Completing the square for a quartic single well

(a) A particle on the line has H = −d²/dx² + V with V = x⁴ + x³/4 + x² − 2x (ħ²/2m = 1). E₀ is its lowest energy. Bound E₀ from below by factorizing H, and from above by a trial state.
(b) As in (a), with V = x⁴ + x³/2 + x² − 2x.

Bounds are rounded outwards (lower ones down, upper ones up). Gaps, and the percentages by which bounds miss, come from the rounded numbers as printed.

(a) For real W(x), integrating ‖ψ′ + Wψ‖² by parts gives H = A†A + U, with A = d/dx + W and U = V + W′ − W². As A†A ≥ 0, E₀ ≥ inf U, and a number lies under U if the difference can be written with no negative term.

With W = ax², U = (1 − a²)x⁴ + x³/4 + x² + (2a − 2)x, and inf U is largest near a = 0.992. For W = 2x²/3,
  W′ = 4x/3 and W² = 4x⁴/9
  U = 5x⁴/9 + x³/4 + x² − 2x/3
  U + 1/8 = 5x⁴/9 + x³/4 + x² − 2x/3 + 1/8 = (5/9)x²(x + 9/40)² + (8/9)(x − 3/8)² + 239x²/2880 ≥ 0
so E₀ ≥ −1/8 = −0.125.

With W = bx + a, U = x⁴ + x³/4 + (1 − b²)x² − (2ab + 2)x + b − a², and inf U is largest near a = −0.633 and b = 1.47. For W = 3x/2 − 5/8,
  W′ = 3/2 and W² = 9x²/4 − 15x/8 + 25/64
  U = x⁴ + x³/4 − 5x²/4 − x/8 + 71/64
  U − 2/3 = x⁴ + x³/4 − 5x²/4 − x/8 + 85/192 = (x² + x/8 − 13/20)² + (11/320)(x + 6/11)² + 527/52800 ≥ 0
so E₀ ≥ 2/3 > 0.666.

With W = kx² + bx + a, U = (1 − k²)x⁴ + (1/4 − 2bk)x³ + (−2ak − b² + 1)x² + (−2ab + 2k − 2)x + b − a², and inf U is largest near a = −0.525, b = 1.28 and k = 0.440. For W = x²/2 + 5x/4 − 1/2,
  W′ = x + 5/4 and W² = x⁴/4 + 5x³/4 + 17x²/16 − 5x/4 + 1/4
  U = 3x⁴/4 − x³ − x²/16 + x/4 + 1
  U − 23/25 = 3x⁴/4 − x³ − x²/16 + x/4 + 2/25 = (3/4)(x² − 2x/3 − 3/10)² + (1/20)(x − 1/2)² + x²/240 ≥ 0
so E₀ ≥ 23/25 = 0.92.

Upper bound. The mean energy of any trial state is at least E₀. Take ψ = φ = e^(−(x − 1/3)²), so that ψ′/φ = 2/3 − 2x. Averaging over the normalized φ², x is Gaussian with mean 1/3 and variance 1/4, so ⟨x⟩ = 1/3, ⟨x²⟩ = 13/36, ⟨x³⟩ = 31/108 and ⟨x⁴⟩ = 475/1296. Then
  kinetic = ⟨4x² − 8x/3 + 4/9⟩ = 13/9 − 8/9 + 4/9 = 1
  potential = ⟨x⁴ + x³/4 + x² − 2x⟩ = 475/1296 + 31/432 + 13/36 − 2/3 = 43/324
and E₀ ≤ 1 + 43/324 = 367/324 < 1.133.

A more flexible state does better. Take ψ = (1 − 5x/12)φ with φ = e^(−3(x − 2/3)²/4), so that ψ′/φ = 5x²/8 − 23x/12 + 7/12. Averaging over the normalized φ², x is Gaussian with mean 2/3 and variance 1/3, so ⟨x⟩ = 2/3, ⟨x²⟩ = 7/9, ⟨x³⟩ = 26/27, ⟨x⁴⟩ = 115/81, ⟨x⁵⟩ = 542/243 and ⟨x⁶⟩ = 2809/729. Then
  norm = ⟨25x²/144 − 5x/6 + 1⟩ = 175/1296 − 5/9 + 1 = 751/1296
  kinetic = ⟨25x⁴/64 − 115x³/48 + 317x²/72 − 161x/72 + 49/144⟩ = 2875/5184 − 1495/648 + 2219/648 − 161/108 + 49/144 = 901/1728
  potential = ⟨25x⁶/144 − 455x⁵/576 + 139x⁴/144 − 67x³/72 + 8x²/3 − 2x⟩ = 70225/104976 − 123305/69984 + 15985/11664 − 871/972 + 56/27 − 4/3 = 25649/209952
and E₀ ≤ (901/1728 + 25649/209952)/(751/1296) < 1.111.

So 0.920 ≤ E₀ ≤ 1.111, a gap of 11% of the zero-point energy (1.77). Numerically (uncertified) E₀ ≈ 1.1012. On the same scale the lower bounds −0.125, 0.666 and 0.920 miss it by 69%, 25% and 10%, and the upper bounds 1.133 and 1.111 by 1.8% and 0.55%. In the numerical state, and for the last W, ⟨A†A⟩ makes up 21% of E₀ − 23/25 and ⟨U − 23/25⟩ the other 79%.

(b) With W = ax, U = x⁴ + x³/2 + (1 − a²)x² − 2x + a, and inf U is largest near a = 1.03. For W = x,
  W′ = 1 and W² = x²
  U = x⁴ + x³/2 − 2x + 1
  U = (x² + x/4 − 5/8)² + (19/16)(x − 27/38)² + 3/304 ≥ 0
so E₀ ≥ 0.

With W = bx + a, U = x⁴ + x³/2 + (1 − b²)x² − (2ab + 2)x + b − a², and inf U is largest near a = −0.582 and b = 1.46. For W = 7x/5 − 3/5,
  W′ = 7/5 and W² = 49x²/25 − 42x/25 + 9/25
  U = x⁴ + x³/2 − 24x²/25 − 8x/25 + 26/25
  U − 29/40 = x⁴ + x³/2 − 24x²/25 − 8x/25 + 63/200 = (x² + x/4 − 11/20)² + (31/400)(x − 9/31)² + 37/6200 ≥ 0
so E₀ ≥ 29/40 = 0.725.

With W = kx² + bx + a, U = (1 − k²)x⁴ + (1/2 − 2bk)x³ + (−2ak − b² + 1)x² + (−2ab + 2k − 2)x + b − a², and inf U is largest near a = −0.482, b = 1.31 and k = 0.468. For W = 7x²/16 + 11x/8 − 1/2,
  W′ = 7x/8 + 11/8 and W² = 49x⁴/256 + 77x³/64 + 93x²/64 − 11x/8 + 1/4
  U = 207x⁴/256 − 45x³/64 − 29x²/64 + x/4 + 9/8
  U − 49/50 = (207/256)(x² − 10x/23 − 2/5)² + (1/64)(x − 1)² + 93x²/3680 ≥ 0
so E₀ ≥ 49/50 = 0.98.

Upper bound. Take ψ = φ = e^(−(x − 1/4)²), so that ψ′/φ = 1/2 − 2x. Averaging over the normalized φ², x is Gaussian with mean 1/4 and variance 1/4, so ⟨x⟩ = 1/4, ⟨x²⟩ = 5/16, ⟨x³⟩ = 13/64 and ⟨x⁴⟩ = 73/256. Then
  kinetic = ⟨4x² − 2x + 1/4⟩ = 5/4 − 1/2 + 1/4 = 1
  potential = ⟨x⁴ + x³/2 + x² − 2x⟩ = 73/256 + 13/128 + 5/16 − 1/2 = 51/256
and E₀ ≤ 1 + 51/256 = 307/256 < 1.200.

So 0.980 ≤ E₀ ≤ 1.200, a gap of 12% of the zero-point energy (1.79). Numerically (uncertified) E₀ ≈ 1.1634. On the same scale the lower bounds 0.000, 0.725 and 0.980 miss it by 65%, 24% and 10%, and the upper by 2.0%. In the numerical state, and for the last W, ⟨A†A⟩ makes up 12% of E₀ − 49/50 and ⟨U − 49/50⟩ the other 88%.